Temple and Schur bounds for Fe₄ as a sulfide-bridged cubane

Site 1 is Fe³⁺ (s = 5/2); sites 2, 3, 4 are Fe²⁺ (s = 2). H = Σ J Sᵢ·Sⱼ over 6 bonds (model values, cm⁻¹):
J = 110 on 1–2
J = 100 on 1–4, 2–3, 2–4, 3–4
J = 70 on 1–3
Bound E(S), the lowest energy of total spin S, and find the ground state's spin.

Bounds are rounded outwards (lower ones down, upper ones up), and the squared elements w and the terms of Schur's sum are rounded up. Errors and differences come from the printed numbers.

With S(…) summing spins, H is H₀ = 70 S₁·S₃ + 110 S(1,3)·S₂ + 100 S(1,2,3)·S₄ plus V = −10 S₂·S₃. If S(1,3) and S(1,2,3) have spins a and b, H₀ has Kambe's levels ε = −20 a(a+1) + 5 b(b+1) + 50 S(S+1) − 1146.25. Also −10 S₂·S₃ ≥ −10×2×2 = −40.

By Weyl, a sector's nth level is at least its nth ε − 40; ρ is this bound for n = 2. Its first Kambe state has ⟨H⟩ = η ≥ E, where each bond of V adds J × projection factors × the dot product of the groups it joins. V's squared elements w to other states follow from 6j symbols, and only nonzero ones are listed. Temple gives E ≥ η − Σw/(ρ − η) if η < ρ. The Schur complement gives E ≥ L if L < ρ and Σ w/(ε − 40 − L) ≤ η − L.

S = 1/2, 9 multiplets: (a, b) = (9/2, 5/2) at ε = −1560, (7/2, 3/2) at −1405, (7/2, 5/2) at −1380, (5/2, 3/2) at −1265, …
  η = −1560 − 10×(4/9)×(−11) = −13600/9, between −1511.11112 and −1511.11111, and ρ = −1445.
  To (7/2, 5/2) at −1380: w = 10²×125/81 < 154.33
  Temple: E ≥ −1511.11112 − 154.33/66.11111 ≥ −1513.446.
  Schur: L = −1512.775 works, as 154.33/92.775 ≤ 1.66349 ≤ 1.66388.

S = 3/2, 15 multiplets: (a, b) = (9/2, 5/2) at ε = −1410, (9/2, 7/2) at −1375, (7/2, 3/2) at −1255, (7/2, 5/2) at −1230, …
  η = −1410 − 10×(4/9)×(−11) = −12250/9, between −1361.1112 and −1361.1111, and ρ = −1415.
  To (7/2, 5/2) at −1230: w = 10²×125/81 < 154.4
  Temple fails, as η ≥ ρ.
  Schur: L = −1415.001 works, as 154.4/145.001 ≤ 1.0649 ≤ 53.8898. Only L < ρ stops L from rising, although V doesn't couple the first state to the second.

Diagonalization certifies −1512.09313 ≤ E(1/2) ≤ −1512.09312. Errors from that upper end, relative to η − E ≈ −1511.11111 + 1512.09312 = 0.98201, with Schur and Ritz keeping the lowest Kambe states exactly:
  Weyl: ≥ −1600 (8952%)
  Temple: ≥ −1513.446 (138%)
  1 to 2 states: ≥ −1512.775 (69%), ≤ −1511.11111 (100%)
  3 states: ≥ −1512.0955 (0.24%), ≤ −1512.082 (1.1%)
  5 states: ≥ −1512.09314 (<0.01%), ≤ −1512.09303 (<0.01%)
Second-order perturbation theory, −1511.11111 − 154.33/180 ≈ −1511.968, is too high by 13% of η − E.

For other spins Weyl gives E(5/2) ≥ −1200 from (9/2, 5/2), E(7/2) ≥ −850 from (9/2, 5/2), E(9/2) ≥ −400 from (9/2, 5/2), and no less for the rest. So S = 1/2 is lowest, by between −1415.001 + 1512.09312 = 97.09212 and −1361.1111 + 1512.09313 = 150.98203 cm⁻¹.